Infinite repulsion and resonating singlets on a graph of seven sites and 14 bonds

N electrons, at most one to a site, have the one-particle Hamiltonian T for each spin. Enclose the lowest eigenvalue E₀ for
  (a) T = (−c₁†c₂ − 2c₁†c₃ − c₁†c₄ − 2c₁†c₅ − c₁†c₆ − 2c₂†c₃ − c₂†c₄ − c₂†c₅ − 2c₂†c₆ − 2c₂†c₇ − 2c₃†c₄ − 4c₅†c₆ − 2c₅†c₇ − 4c₆†c₇ + h.c.) − 2c₁†c₁ − 3c₂†c₂ − 6c₃†c₃ + c₄†c₄ − 8c₅†c₅ − 7c₆†c₆ − 7c₇†c₇; N = 6
  (b) T = (−c₁†c₂ − c₁†c₃ − c₁†c₄ − c₁†c₅ − c₁†c₆ − c₂†c₃ − c₂†c₄ − c₂†c₅ − 2c₂†c₆ − 2c₂†c₇ − c₃†c₄ − 3c₅†c₆ − 2c₅†c₇ − 4c₆†c₇ + h.c.) − 2c₁†c₁ − 2c₂†c₂ − 2c₅†c₅ − 8c₆†c₆ − 6c₇†c₇; N = 6
  (c) T = (−2c₁†c₂ − c₁†c₃ − c₁†c₄ − 4c₁†c₅ − 2c₁†c₆ − 2c₂†c₃ − 2c₂†c₄ − c₂†c₅ − c₂†c₆ − 2c₂†c₇ − c₃†c₄ − 3c₅†c₆ − 2c₅†c₇ − 2c₆†c₇ + h.c.) − 8c₁†c₁ − 8c₂†c₂ − 8c₅†c₅ − 2c₆†c₆ − 6c₇†c₇; N = 6
  (d) T = (−2c₁†c₂ − c₁†c₃ + c₁†c₄ − 2c₁†c₅ − 2c₁†c₆ − 2c₂†c₃ + 2c₂†c₄ − c₂†c₅ − c₂†c₆ − c₂†c₇ + c₃†c₄ − 5c₅†c₆ − c₅†c₇ − c₆†c₇ + h.c.) − 2c₁†c₁ − 8c₂†c₂ − 8c₅†c₅ − 8c₆†c₆; N = 6

Bounds are rounded outwards (lower ones down, upper ones up). Percentages come from the rounded numbers as printed.

(a) Let P remove double occupancy, so that the Hamiltonian is H = PTP, summed over spins. For b = Σ vᵢcᵢ, the positive operator bPb†, summed over spins, acts as 2Σ vᵢ²(1 − nᵢ) minus the cross terms of b†b (Brandt and Giesekus). With b = c₁ + c₂ + 2c₃ + c₄, c₁ + 2c₅ + c₆, c₂ + c₅ + 2c₆ + 2c₇, the vᵢ² add to (2, 2, 4, 1, 5, 5, 4), and
  H = Σ bPb† − 46 + 2n₁ + n₂ + 2n₃ + 3n₄ + 2n₅ + 3n₆ + n₇.
Filling the six sites with the smallest coefficients gives E₀ ≥ −46 + 11 = −35.

Apply every b† of both spins to the vacuum, and then P. Each Pb† annihilates the result, since Pb†P = Pb† and b†² = 0. Up to a common factor, each b†↑b†↓ places one singlet (i,j) = (c†ᵢ↑c†ⱼ↓ + c†ⱼ↑c†ᵢ↓)/√2 with amplitude vᵢvⱼ. Two coverings of the same sites form loops together, and overlap by (−½)^(N/2 − loops). Each row collects the coverings with the same empty sites:
empty sites | state | squared norm
1 | 8(2,7)(3,4)(5,6) | 64
2 | 16(1,5)(3,4)(6,7) + 4(1,6)(3,4)(5,7) | 256 + 16 − 64 = 208
3 | 4(1,4)(2,7)(5,6) + 8(1,5)(2,4)(6,7) + 2(1,6)(2,4)(5,7) | 16 + 64 + 4 + 16 + 4 − 16 = 88
4 | 8(1,3)(2,7)(5,6) + 16(1,5)(2,3)(6,7) + 4(1,6)(2,3)(5,7) | 64 + 256 + 16 + 64 + 16 − 64 = 352
5 | 4(1,6)(2,7)(3,4) | 16
6 | 8(1,5)(2,7)(3,4) | 64
7 | 8(1,5)(2,6)(3,4) + 2(1,6)(2,5)(3,4) | 64 + 4 − 16 = 52
The squares vanish on this state. Its energy is the rest of H with every nᵢ = 1, less the empty sites' coefficients averaged by these norms: ⟨H⟩ = −32 − (168·2 + 260 + 416·3)/844 = −7213/211 ≤ −34.1848.

Hence −35 ≤ E₀ ≤ −34.1848, a gap of 69% of the trial energy's depth below the best single configuration (at −33). Numerically (uncertified) E₀ ≈ −34.4256, so the lower bound has 70% of the slack.

(b) With b = c₁ + c₂ + c₃ + c₄, c₁ + c₅ + c₆, c₂ + c₅ + 2c₆ + 2c₇, the vᵢ² add to (2, 2, 1, 1, 2, 5, 4), and
  H = Σ bPb† − 34 + 2n₁ + 2n₂ + 2n₃ + 2n₄ + 2n₅ + 2n₆ + 2n₇.
Filling the six sites with the smallest coefficients gives E₀ ≥ −34 + 12 = −22.

The projected product has the parts
empty sites | state | squared norm
1 | 2(2,7)(3,4)(5,6) | 4
2 | 4(1,5)(3,4)(6,7) + 2(1,6)(3,4)(5,7) | 16 + 4 − 8 = 12
3 | 2(1,4)(2,7)(5,6) + 4(1,5)(2,4)(6,7) + 2(1,6)(2,4)(5,7) | 4 + 16 + 4 + 4 + 2 − 8 = 22
4 | 2(1,3)(2,7)(5,6) + 4(1,5)(2,3)(6,7) + 2(1,6)(2,3)(5,7) | 4 + 16 + 4 + 4 + 2 − 8 = 22
5 | 2(1,6)(2,7)(3,4) | 4
6 | 2(1,5)(2,7)(3,4) | 4
7 | 2(1,5)(2,6)(3,4) + (1,6)(2,5)(3,4) | 4 + 1 − 2 = 3
This state is not zero, the squares vanish on it, and it leaves only the costliest sites empty. The bounds meet, so E₀ = −22.

(c) With b = c₁ + 2c₂ + c₃ + c₄, 2c₁ + 2c₅ + c₆, c₂ + c₅ + c₆ + 2c₇, the vᵢ² add to (5, 5, 1, 1, 5, 2, 4), and
  H = Σ bPb† − 46 + 2n₁ + 2n₂ + 2n₃ + 2n₄ + 2n₅ + 2n₆ + 2n₇.
Filling the six sites with the smallest coefficients gives E₀ ≥ −46 + 12 = −34.

The projected product has the parts
empty sites | state | squared norm
1 | 4(2,7)(3,4)(5,6) | 16
2 | 8(1,5)(3,4)(6,7) + 4(1,6)(3,4)(5,7) | 64 + 16 − 32 = 48
3 | 4(1,4)(2,7)(5,6) + 16(1,5)(2,4)(6,7) + 8(1,6)(2,4)(5,7) | 16 + 256 + 64 + 32 + 16 − 128 = 256
4 | 4(1,3)(2,7)(5,6) + 16(1,5)(2,3)(6,7) + 8(1,6)(2,3)(5,7) | 16 + 256 + 64 + 32 + 16 − 128 = 256
5 | 4(1,6)(2,7)(3,4) | 16
6 | 8(1,5)(2,7)(3,4) | 64
7 | 4(1,5)(2,6)(3,4) + 2(1,6)(2,5)(3,4) | 16 + 4 − 8 = 12
This state is not zero, the squares vanish on it, and it leaves only the costliest sites empty. The bounds meet, so E₀ = −34.

(d) With b = c₁ + 2c₂ + c₃ − c₄, c₁ + 2c₅ + 2c₆, c₂ + c₅ + c₆ + c₇, the vᵢ² add to (2, 5, 1, 1, 5, 5, 1), and
  H = Σ bPb† − 40 + 2n₁ + 2n₂ + 2n₃ + 2n₄ + 2n₅ + 2n₆ + 2n₇.
Filling the six sites with the smallest coefficients gives E₀ ≥ −40 + 12 = −28.

The projected product has the parts
empty sites | state | squared norm
1 | −4(2,7)(3,4)(5,6) | 16
2 | −2(1,5)(3,4)(6,7) − 2(1,6)(3,4)(5,7) | 4 + 4 − 4 = 4
3 | −4(1,4)(2,7)(5,6) − 4(1,5)(2,4)(6,7) − 4(1,6)(2,4)(5,7) | 16 + 16 + 16 + 8 + 8 − 16 = 48
4 | 4(1,3)(2,7)(5,6) + 4(1,5)(2,3)(6,7) + 4(1,6)(2,3)(5,7) | 16 + 16 + 16 + 8 + 8 − 16 = 48
5 | −2(1,6)(2,7)(3,4) | 4
6 | −2(1,5)(2,7)(3,4) | 4
7 | −2(1,5)(2,6)(3,4) − 2(1,6)(2,5)(3,4) | 4 + 4 − 4 = 4
This state is not zero, the squares vanish on it, and it leaves only the costliest sites empty. The bounds meet, so E₀ = −28.